Weighted clusters for the spin-1/2 Heisenberg model in a field on the Cairo pentagonal lattice, J = (1, 0.2), h = 0.6

Spins 1/2 sit on the infinite Cairo pentagonal lattice (the dual of the tiling 3².4.3.4). Its 2D cell has six sites (A1, A2, B1 to B4), and B2(0,−1) is B2 shifted by (0,−1) cells. Each cell's ten bonds form two symmetry classes:
class 1, J₁ = 1: A1–B1, A1–B2(0,−1), A1–B3, A1–B4, A2–B1(1,0), A2–B2, A2–B3, A2–B4(1,1) (making a connected net)
class 2, J₂ = 0.2: B1–B2, B3–B4(1,0) (making dimers)
H = Σ J Sᵢ·Sⱼ − h Σ Sᶻᵢ counts each bond once, with h = 0.6 and ħ = 1. Bound the ground-state energy per site, e.

Bounds are rounded outwards (lower ones down, upper ones up), and the levels in the term-by-term sum down. Unless stated otherwise, gaps and percentages come from the printed numbers.

Let c₁, c₂ be the means of ⟨S·S⟩ over each class and m(A), m(B) those of ⟨Sᶻ⟩ over each letter's sites. Then e = (4/3)c₁ + (1/15)c₂ − 0.2 m(A) − 0.4 m(B). Let each bond take the field 0.15 |J| from an A site and (3/11)|J| from a B site. One bond splits by its total Sᶻ, with levels −0.25 ± √(0.5² + (27/440)²), 17/440, 203/440 in class 1; −0.15, 0.05, −1/220, 23/220 in class 2. Term by term, e ≥ −(4/3) × 0.7538 − (1/3) × 0.15 > −1.0551.

Any state bounds e from above. These repeat a unit along the given cell vectors, perhaps with commuting or disjoint gates on top, so that interval arithmetic can evaluate them on the infinite lattice.
optimized unit | repeated by | e ≤
six unentangled spins | (1,0) (0,1) | −0.4166
six spins with 10 commuting gates exp(−iθSᶻSᶻ), one a bond, in local axes | (1,0) (0,1) | −0.5476
one 16-site and one 8-site cluster | (2,0) (1,−2) | −0.5305
one 12-site cluster joined by three 4-site gates | (1,1) (1,−1) | −0.5614

For Anderson's cluster bound, spread one cell's total couplings, 8 for c₁, 0.4 for c₂, −1.2 for m(A) and −2.4 for m(B), over the matching terms in a cluster, to make an operator W. Averaged over its symmetry copies, ⟨W⟩ = 6e in the ground state, so e ≥ λ/6 for its lowest eigenvalue λ. The weights can be tuned, and other terms added with weights that cancel over equivalent places, since neither changes that average. These are six of 50 clusters tried with tuned weights, each the best trade-off of bound and simplicity in its size range, except V, picked as a weaker contrast:
I, B1 with two of its three neighbours and two further sites: B1, A1, A2(−1,0), B4, B3(−1,0)
II, A1 with its four neighbours and two further sites: A1, B1, B2(0,−1), B3, B4, B1(0,−1), A2(−1,−1)
III, B1 with two of its three neighbours and six further sites: B1, A1, A2(−1,0), B4, B3(−1,0), B3, B4(0,1), B2(−1,0), B2(0,−1)
IV, B1 with its three neighbours and eight further sites: B1, B2, A1, A2(−1,0), B3, B4(0,1), A2, A1(0,1), B4, B3(−1,0), B2(−1,0), B2(0,−1)
V, a class-2 bond with its four neighbours and six further sites: B1, B2, A1, A2, A1(0,1), A2(−1,0), B3, B4(0,1), B4, B3(−1,0), B3(0,1), B4(1,1)
VI, B1 with its three neighbours and ten further sites: B1, B2, A1, A2(−1,0), B3, B4(0,1), A2, A1(0,1), B4, B3(−1,0), B2(−1,0), B2(0,−1), A1(−1,0), A2(−1,−1)

The table has certified lower bounds on e, with the number of free weights in brackets. The gap is from a row's best bound to the best trial state's energy, relative to that energy's magnitude, 0.5614.
cluster | sites | bonds by class | equal weights | tuned weights | added pair terms | added three-site terms | gap | seconds
I | 5 | 4+1 | −0.7118 | −0.6509 (2) | −0.6508 (4) | none free | 16% | 0.1
II | 7 | 6+1 | −0.6450 | −0.5878 (10) | −0.5773 (32) | −0.5766 (79) | 2.7% | 0.7
III | 9 | 8+1 | −0.6005 | −0.5765 (6) | −0.5709 (20) | −0.5702 (49) | 1.6% | 2
IV | 12 | 12+2 | −0.6143 | −0.5748 (11) | −0.5674 (51) | not run | 1.1% | 7
V | 12 | 12+3 | −0.6225 | −0.5964 (5) | −0.5948 (17) | −0.5944 (40) | 5.9% | 4
VI | 14 | 14+2 | −0.6285 | −0.5719 (13) | −0.5658 (73) | not run | 0.78% | 39
On VI, tuned weights close 84% of the gap from −0.6285 and added pair terms 9.1%. The 9 sites of III beat the 12 of V by 0.0242.

Number the sites of III from 1 to 9. Each row's terms share its weight evenly.
for | terms | equal weight | mean in a ground state of that W | tuned weight
c₁ | 1–2, 1–3 | 2 | −0.313 | 4.03
c₁ | 2–4, 3–5 | 2 | −0.406 | 1.47
c₁ | 2–6, 3–7 | 2 | −0.378 | 1.25
c₁ | 2–9, 3–8 | 2 | −0.378 | 1.25
c₂ | 4–5 | 0.4 | 0.179 | 0.4
m(A) | 2, 3 | −1.2 | −0.259 | −1.2
m(B) | 1 | −12/35 | 0.419 | −2.28
m(B) | 4, 5 | −24/35 | 0.424 | −0.42
m(B) | 6, 7 | −24/35 | 0.437 | 0.15
m(B) | 8, 9 | −24/35 | 0.437 | 0.15
Equal weights let c₁ be −0.406 on 2–4 but −0.313 on the equivalent 1–2. Tuning gives these two terms the weights 0.74 and 2.0, and both means become −0.362 in a mixture of the tuned W's lowest states. For total Sᶻ = −3/2, −1/2, 1/2, 3/2, 5/2, W's lowest levels are −3.2720, −3.4354, −3.4586, −3.4572, −3.4585, and no other sector goes below the least of them. With these rounded weights, interval Cholesky factorization proves W ≥ −3.4586, so e ≥ −0.5765.

That optimum still tells apart operators that the lattice makes equivalent. Added terms equalize the sets (a), (b) and (c) in turn, each the best of up to four tried, using seven of the 14 further free weights.
set | added terms | mean just before its turn | weight
(a) | SˣSˣ + SʸSʸ on 1–4, 1–5 | 0.051 | −0.841
(a) | SˣSˣ + SʸSʸ on 1–6, 1–7 | 0.063 | 0.299
(a) | SˣSˣ + SʸSʸ on 4–9, 5–8 | 0.058 | 0.096
(a) | SˣSˣ + SʸSʸ on 6–9, 7–8 | 0.070 | 0.446
(b) | Sᶻ₁Sᶻ₄, Sᶻ₁Sᶻ₅ | 0.148 | −1.067
(b) | Sᶻ₁Sᶻ₆, Sᶻ₁Sᶻ₇ | 0.150 | 0.085
(b) | Sᶻ₅Sᶻ₈, Sᶻ₄Sᶻ₉ | 0.189 | 0.345
(b) | Sᶻ₇Sᶻ₈, Sᶻ₆Sᶻ₉ | 0.195 | 0.637
(c) | SˣSˣ + SʸSʸ on 1–8, 1–9 | 0.060 | −0.267
(c) | SˣSˣ + SʸSʸ on 4–6, 5–7 | 0.081 | 0.267
The ten earlier weights are now 4.119, 1.27, 1.358, 1.253, 0.4, −1.2, −2.455, 0.005, 0.095, −0.045. With this rounding, W ≥ −3.4296, so e ≥ −0.5716, a gain of 0.0049. With unrounded weights, the three steps bring 19%, 70% and 11% of the gain. The table's −0.5709 comes from a separate certificate, with all 20 free weights tuned to seven decimals.

The best lower bound is the table's entry for VI with added pair terms, whose certificate isn't printed. So −0.5658 ≤ e ≤ −0.5614, which is 0.1448 to 0.1492 below the unentangled state's −0.4166. Diagonalizing 12 sites with periods (1,1) (1,−1) gives an uncertified −0.5732, which the lower bound rules out for the infinite lattice.
uncertified mean | optimum of cluster VI | best trial state | difference × coefficient in e
c₁ | −0.3581 | −0.3549 | 0.0043
c₂ | 0.1768 | 0.1753 | −0.0001
m(A) | −0.2987 | −0.3306 | 0.0064
m(B) | 0.3995 | 0.4153 | −0.0063
The last column adds up to 0.0043, which differs from cluster VI's gap of 0.0044 owing to rounding.

Retuning cluster IV, without added terms, at other values of h gives these bounds, beside its uncertified means:
h | e ≥ | c₁ | c₂ | m(A) | m(B)
0 | −0.4796 | −0.36 | 0.05 | 0.00 | 0.00
0.2 | −0.5089 | −0.37 | 0.16 | −0.27 | 0.38
0.4 | −0.5416 | −0.36 | 0.16 | −0.27 | 0.38
0.8 | −0.6082 | −0.36 | 0.16 | −0.27 | 0.39
1 | −0.6418 | −0.36 | 0.16 | −0.26 | 0.39
1.4 | −0.7102 | −0.36 | 0.16 | −0.24 | 0.38
Used as a trial state at another h, the original ground state has energy e + (−(1/3)m(A) − (2/3)m(B))(h − 0.6), which can't be below that row's bound. Since e ≤ −0.5614, h = 1.4 gives (1/3)m(A) + (2/3)m(B) ≤ (−0.7102 + 0.5614)/(−0.8) ≤ 0.186 and h = 0 gives (1/3)m(A) + (2/3)m(B) ≥ (−0.4796 + 0.5614)/0.6 ≥ 0.136.